Bounds on ground-state correlations in the ionic t–V model on the diamond chain at n = 1/2

Spinless fermions move on an infinite one-dimensional lattice with sites A, B and C in each cell. Each cell's bonds, with the far end's cell offset in brackets, are A–B, A–C, B–A(1), C–A(1). Coordination numbers are 4 for A, and 2 for B and C.

  H = Σ_bonds [−t T_ij + V q_i q_j] + Σ_sites ε q_i,

with T_ij = c†_i c_j + h.c. and q_i = n_i − ½. Here t = 1 and V = 6; ε = −2 on A; ε = 2 on B and C. There are n = 1/2 fermions per site, or 3/2 per cell, and e is the ground-state energy per site. What can be proved about ⟨q(A0)⟩ and ⟨T(A0,B0)⟩ and about other local means, in any ground state averaged over the translations and point symmetries of H? Sites are named by position, so B1 is site B of cell 1.

Bounds and proved ranges are rounded outwards (lower ends down, upper ends up), and a tiny safety margin can shift even round values. Percentages and ratios come from the printed numbers.

The state's expectation values (moments) have the given density, and obey four more kinds of constraint. Minimizing and maximizing a mean over all symmetric moments that do so is a semidefinite program, whose dual certifies the range.

Positivity: ⟨O†O⟩ ≥ 0 for every O on one bond, and for all linear combinations of the following. Operators are taken from windows: those of radius 0 to 9, counted in bonds, around the site B0 hold 1, 3, 8, 10, …, 26 and 28 sites. The largest supplies c_i. That of radius 6 supplies n_i; c†_i c_j; c_i c_j; q_i c_j. Here a pair i, j is a bond. Adjoints are included. Positivity is also imposed for all O on the sites A0 B0 C0 A1 B1 C1. These involve 536 moments and give e ≥ −2.12262.

Energy: a ground state lies below every trial state. Uncorrelated sites, filled at random so as to minimize just the on-site terms, have energy −5/3. A Hartree–Fock state in a quadrupled cell (densities that differ by up to 0.53 on equivalent sites) gives e ≤ −1.81963. Matrix-product states of bond dimension 16, 40 and 100 give e ≤ −1.75076, −1.80324 and −1.98992. Large domains of trial states with densities 1/3 and 2/3 give e ≤ −2.11984. So the moments' energy is held below −2.11984.

Stationarity: ⟨[H, O]⟩ = 0 for every number-conserving O. A search among O of low degree gave eleven independent equations with no new moments, raising the bound to −2.12249. Examples follow.
O = c†_i c_j − h.c., with i = B1, j = A1, gives after merging equivalent terms
  −2⟨q(A1)⟩ + 2⟨q(B1)⟩ + 4⟨T(A1,B1)⟩ + ⟨T(B1,C1)⟩ − ⟨T(A1,A2)⟩ + ⟨T(B0,B1)⟩ + ⟨T(C0,B1)⟩ − 6⟨q(B1) T(A1,C1)⟩ + 6⟨q(A1) T(B1,A2)⟩ − 6⟨q(B0) T(A1,B1)⟩ − 6⟨q(C0) T(A1,B1)⟩ = 0.
From the best trial state's unrounded means these terms are about −0.04, −0.02, 0.69, −0.02, −0.02, −0.01, −0.01, −0.16, −0.13, −0.14 and −0.14, which cancel to two decimals. Without stationarity, the moments found at the lowest and highest ⟨q(A0)⟩ make it 0.22 and −0.08.
O = q_k c†_i c_j − h.c., with i = A1, j = B1, k = C1, gives after merging equivalent terms
  1.5⟨T(A1,B1)⟩ + 2⟨q(A1) q(B1)⟩ − 2⟨q(B1) q(C1)⟩ − ⟨q(A1) T(B1,C1)⟩ − 4⟨q(B1) T(A1,C1)⟩ + ⟨q(B1) T(A1,A2)⟩ − ⟨q(B1) T(B0,C1)⟩ − ⟨q(C1) T(B0,B1)⟩ − 6⟨q(A1) q(B1) T(C1,A2)⟩ + ⟨T(A1,B1) T(C1,A2)⟩ + 6⟨q(B0) q(B1) T(A1,C1)⟩ + 6⟨q(B0) q(C1) T(A1,B1)⟩ = 0.
From the best trial state's unrounded means these terms are about 0.25881, −0.46558, −0.46460, 0.00098, −0.10444, −0.00072, 0.00793, 0.00793, 0.24216, 0.01657, 0.25050 and 0.25050, with sum 0.00004. Without stationarity, the moments found at the lowest and highest ⟨q(A0)⟩ make it −0.02 and 0.04.

Stability: the state is a ground state of H − μN for some chemical potential μ, so ⟨O†[H − μN, O]⟩ ≥ 0. This is imposed for linear combinations of one-site operators from the window of radius 6. Since μ is unknown, they have to conserve N. For Hermitian O it is the sum rule ⟨[O, [H, O]]⟩ ≥ 0:
  O = q(A0) gives 4⟨T(A0,B0)⟩ ≥ 0.

The table has the proved ranges as constraints are added, and then as some are weakened again.
constraints | ⟨q(A0)⟩ | ⟨T(A0,B0)⟩ | seconds
single bonds and energy | −0.2699 to 0.4646 | 0.0898 to 1.0000 | <0.1
positivity and energy | 0.0139 to 0.0512 | 0.1534 to 0.2049 | 3
+ stationarity | 0.0196 to 0.0451 | 0.1713 to 0.1858 | 3
+ stability | 0.0196 to 0.0451 | 0.1713 to 0.1858 | 3
all four, with the mean-field ceiling −1.81963 | −0.0733 to 0.4497 | 0.0178 to 0.3028 | 2
no energy ceiling | −0.4895 to 0.4973 | −0.0001 to 0.4120 | 2
no energy ceiling and no stability | −0.4895 to 0.4973 | −0.4203 to 0.4120 | 2
For ⟨q(A0)⟩, stationarity narrows the range by 32%. With no ceiling it is 39 times as wide. For ⟨T(A0,B0)⟩, stationarity narrows the range by 72%. With no ceiling it is 28 times as wide, and there stability cuts 50% of the range.

With all constraints, the proved ranges are these, beside uncertified values.
mean | bonds apart | proved range | best trial state | mean field
⟨q(A0)⟩ | 0 | 0.0196 to 0.0451 | 0.0206 | 0.4413
⟨q(B0)⟩ | 0 | −0.023 to −0.009 | −0.010 | −0.221
⟨T(A0,B0)⟩ | 1 | 0.1713 to 0.1858 | 0.1725 | 0.2094
⟨T(B0,C0)⟩ | 2 | −0.036 to −0.018 | −0.021 | −0.441
⟨T(B0,C1)⟩ | 2 | −0.015 to 0.000 | −0.009 | 0.027
⟨T(A0,A1)⟩ | 2 | −0.001 to 0.022 | 0.017 | −0.042
⟨q(A0) q(B0)⟩ | 1 | −0.2331 to −0.2265 | −0.2328 | −0.1190
⟨q(B0) q(B1)⟩ | 2 | 0.2254 to 0.2334 | 0.2329 | 0.0484
⟨q(B0) q(C0)⟩ | 2 | 0.2245 to 0.2327 | 0.2323 | 0.0160
⟨q(A0) q(A1)⟩ | 2 | 0.2107 to 0.2179 | 0.2170 | 0.1937

The ranges prove, for instance, ⟨q(A0)⟩ > ⟨q(B0)⟩, ⟨q(B0) q(B1)⟩ > ⟨q(A0) q(A1)⟩ and ⟨q(B0) q(C0)⟩ > ⟨q(A0) q(A1)⟩. They exclude the mean-field value of 10 of these means. The energy itself is known to 0.58% of the 0.45317 gained over the uncorrelated sites: −2.12249 ≤ e ≤ −2.11984.